Bounds from closed walks for the Hubbard model on a chain with four-rings and four sites per cell at n = 1

Spin-½ electrons move on an infinite one-dimensional lattice with sites A, B, C and D in each cell. Each cell's bonds, with the far end's cell offset in brackets, are of four types:
  α: A–D, C–D, with t = 1
  β: B–D, with t = 1
  γ: B–B(1), with t = 1
  δ: A–B(1), B–C(1), with t = 2
Coordination numbers are 2 for A and C, 5 for B, and 3 for D.

  H = −Σ_bonds t T_ij + Σ_sites U d_i,

with T_ij = Σ_σ (c†_iσ c_jσ + h.c.), n_i = n_i↑ + n_i↓ and d_i = n_i↑ n_i↓. Here U = 10. There is n = 1 electron per site, and e is the ground-state energy per site. What do closed walks prove about e and ⟨d⟩?

Bounds are rounded outwards (lower ones down, upper ones up). Gaps come from the printed bounds, as does the percentage after “at least”, which is rounded down.

The Langer–Mattis bound. The lattice is bipartite, so averaging over particle–hole conjugation makes every ⟨n_iσ⟩ = ½. Then b_iσ = (2n_i,−σ − 1)c_iσ has {b, b†} = 1 and ⟨{c, b†}⟩ = 0, so c and b obey Pauli's principle as two orbitals would. Since d = (c†b + b†c)/4 + n_σ/2, H is quadratic in them apart from U/4 per site, and a level ε of the hopping matrix gives the block [[ε, 1.25], [1.25, 0]] for each spin. Filling the negative levels gives
  e ≥ 2.5 − avg √(ε² + 6.25),
where avg is the mean over that matrix's spectrum. The Fermi sea in a staggered magnetic field ±Δ has ⟨d_i⟩ = ¼ − m_i², m_i being its staggered shift of ⟨n_i↑⟩. With |U|m² ≥ 2Δm − Δ²/|U|,
  e ≤ 2.5 + Δ²/10 − avg √(ε² + Δ²).

At wave number k the levels solve ε⁴ + (2 cos k)ε³ − 11ε² + (4 cos k)ε + 8 − 8 cos 2k = 0. Let w count the walks of j steps to each site, weighted by the product of their t. Then Σw², averaged over the start, is M_2j = avg ε^2j.
  From A (and likewise C), by j:
    1: 2 on B(1); 1 on D. Σw² = 5.
    2: 5 on A; 4 on C(2); 3 on B; 2 on D(1), B(2); 1 on C. Σw² = 59.
    3: 25 on B(1); 9 on D; 8 on C(1); 6 on A(−1), A(1), D(2); 5 on B(−1); 4 on C(3); 2 on B(3). Σw² = 923.
    4: 67 on B; 59 on A; 56 on C(2); 53 on B(2); 39 on D(1); 19 on C; 11 on D(−1); 10 on A(−2), A(2); 6 on D(3); 5 on B(−2); 4 on C(4); 2 on B(4). Σw² = 16199.
    5: 389 on B(1); 173 on C(1); 145 on A(−1), D, A(1); 141 on B(−1); 119 on D(2); 112 on C(3); 89 on B(3); 21 on C(−1); 15 on D(−2); 10 on A(−3), A(3); 6 on D(4); 5 on B(−3); 4 on C(5); 2 on B(5). Σw² = 299779.
  From B, by j:
    1: 2 on A(−1), C(1); 1 on B(−1), D, B(1). Σw² = 11.
    2: 11 on B; 3 on D(−1), A, C, D(1); 2 on A(−2), C(2); 1 on B(−2), B(2). Σw² = 167.
    3: 25 on A(−1), B(−1), B(1), C(1); 17 on D; 5 on C(−1), A(1); 3 on D(−2), D(2); 2 on A(−3), C(3); 1 on B(−3), B(3). Σw² = 2867.
    4: 167 on B; 67 on A, C; 55 on D(−1), D(1); 53 on A(−2), C(2); 43 on B(−2), B(2); 5 on C(−2), A(2); 3 on D(−3), D(3); 2 on A(−4), C(4); 1 on B(−4), B(4). Σw² = 52311.
  From D, by j:
    1: 1 on A, B, C. Σw² = 3.
    2: 3 on B(−1), D, B(1); 2 on A(−1), C(1). Σw² = 35.
    3: 17 on B; 9 on A, C; 6 on A(−2), C(2); 5 on D(−1), D(1); 3 on B(−2), B(2). Σw² = 591.
    4: 55 on B(−1), B(1); 39 on A(−1), C(1); 35 on D; 11 on C(−1), A(1); 9 on D(−2), D(2); 6 on A(−3), C(3); 3 on B(−3), B(3). Σw² = 10811.
    5: 301 on B; 145 on A, C; 119 on A(−2), C(2); 105 on D(−1), D(1); 101 on B(−2), B(2); 15 on C(−2), A(2); 9 on D(−3), D(3); 6 on A(−4), C(4); 3 on B(−4), B(4). Σw² = 204127.
Carried on to j = 6, this gives M_2 = (2 × 5 + 11 + 3)/4 = 6, M_4 = (2 × 59 + 167 + 35)/4 = 80, M_6 = (2 × 923 + 2867 + 591)/4 = 1326, M_8 = (2 × 16199 + 52311 + 10811)/4 = 23880, M_10 = 447626 and M_12 = 8585636.

In x = ε², the square root has negative even derivatives and positive odd ones. So Gauss's quadrature overestimates its mean, and Radau's, with an extra node at x = 0, underestimates it.
  One Gauss node, at M_2: e ≥ 2.5 − √(6 + 6.25) ≥ −1.0000.
  One Radau node, at M_4/M_2 = 40/3 with weight M_2²/M_4 = 0.45, and Δ = 4.5: 2.5 + 2.025 − (0.55) × 4.5 − (0.45)√(40/3 + 20.25) gives e ≤ −0.5578.
More nodes are zeros of the orthogonal polynomials P_(j+1) = εP_j − a_j P_(j−1), with a_j = 6, 22/3, 389/66, 40053/8558, ≈5.2349, ≈5.2767. Numbers marked ≈ are rounded from exact fractions, which the later steps use. An equation with ≈ has rounded coefficients, and the nodes solve the exact one. Each sum is of weight × square root, and its bound is certified from unrounded values.
  Gauss, to M_6: 22x² − 423x + 778 = 0 at 2.05994 and 17.16734; 0.73920 × 2.88270 + 0.26080 × 4.83915 ≈ 3.39294, so e ≥ −0.8930.
  Radau, to M_8, Δ = 4.5: 389x² − 9300x + 38031 = 0 at 5.236173 and 18.671282; 0.351056 × 4.500000 + 0.455271 × 5.048383 + 0.193673 × 6.238692 ≈ 5.086401, so e ≤ −0.5614.
  Gauss, to M_10: x³ − 29.142x² + 198.42x − 185.13 ≈ 0 at 1.10578, 8.62427 and 19.41234; 0.57541 × 2.71215 + 0.26683 × 3.85672 + 0.15776 × 5.06580 ≈ 3.38887, so e ≥ −0.8889.
  Radau, to M_12, Δ = 4.5: x³ − 34.419x² + 324.57x − 701.01 ≈ 0 at 3.07024, 11.50739 and 19.84144; 0.25835 × 4.50000 + 0.43281 × 4.82910 + 0.17478 × 5.63537 + 0.13406 × 6.33178 ≈ 5.08645, so e ≤ −0.5614.
Walks of 16 steps give −0.8887 ≤ e ≤ −0.5614, and of 24 or 32 steps give −0.8886 ≤ e ≤ −0.5614, in <0.1 s. By Radau's rule the lower formula is at most −0.8885.

Anderson's bound instead spreads one cell of H − μN over equivalent terms of an operator h on the sites A0 B0 D0 B1 C1 D1, numbered from 1, and takes its lowest level over all particle numbers. Sites are named by position, so B1 is site B of cell 1. The best weights, at μ = 5, round to
  h = −2(T_13 + T_56)/2 − (T_23 + T_46)/2 − T_24 − 4(T_14 + T_25)/2 + 20(d_1 + d_5)/2 + 10(d_2 + d_4)/2 + 10(d_3 + d_6)/2 − 10(n_1 + n_5)/2 − 5(n_2 + n_4)/2 − 5(n_3 + n_6)/2.
With 0, 1, 2, … electrons the lowest levels are about 0.00, −6.68, −12.91, −17.09, −20.12, −22.24, −24.086, −22.24, −20.12, −17.09, −12.91, −6.68, 0.00. The proved minimum gives e ≥ [−24.0865 + 5 × 4]/4 ≥ −1.0217.
Below, U varies, and the best bounds' gap is relative to |upper bound|.
U | Langer–Mattis | cluster | upper bound | gap
2.5 | −1.5638 | −1.8896 | −1.4176 | 10%
5 | −1.2594 | −1.5080 | −0.9709 | 30%
10 | −0.8886 | −1.0217 | −0.5614 | 58%
20 | −0.5386 | −0.5870 | −0.2946 | 83%
40 | −0.2908 | −0.3074 | −0.1492 | 95%
The cluster is better in no row. At large U the two formulas tend to −12/|U| and −6/|U|.

At U = 10, a matrix-product state of bond dimension 100 improves the upper bound to −0.6918, so at least 39% of the gap between the two 32-step bounds lies on the upper side. Thus −0.8886 ≤ e ≤ −0.6918. The lower bound comes from walks of 32 steps, by a separate certificate that is not shown. Since e is concave in U with slope ⟨d⟩, the chord to U = 20 gives ⟨d⟩ ≥ (−0.5386 + 0.6918)/10 ≥ 0.015, and that to U = 5 gives ⟨d⟩ ≤ (−0.6918 + 1.2594)/5 ≤ 0.114. Uncertified, the lower formula's slope is 0.055, and the best trial state has 0.055.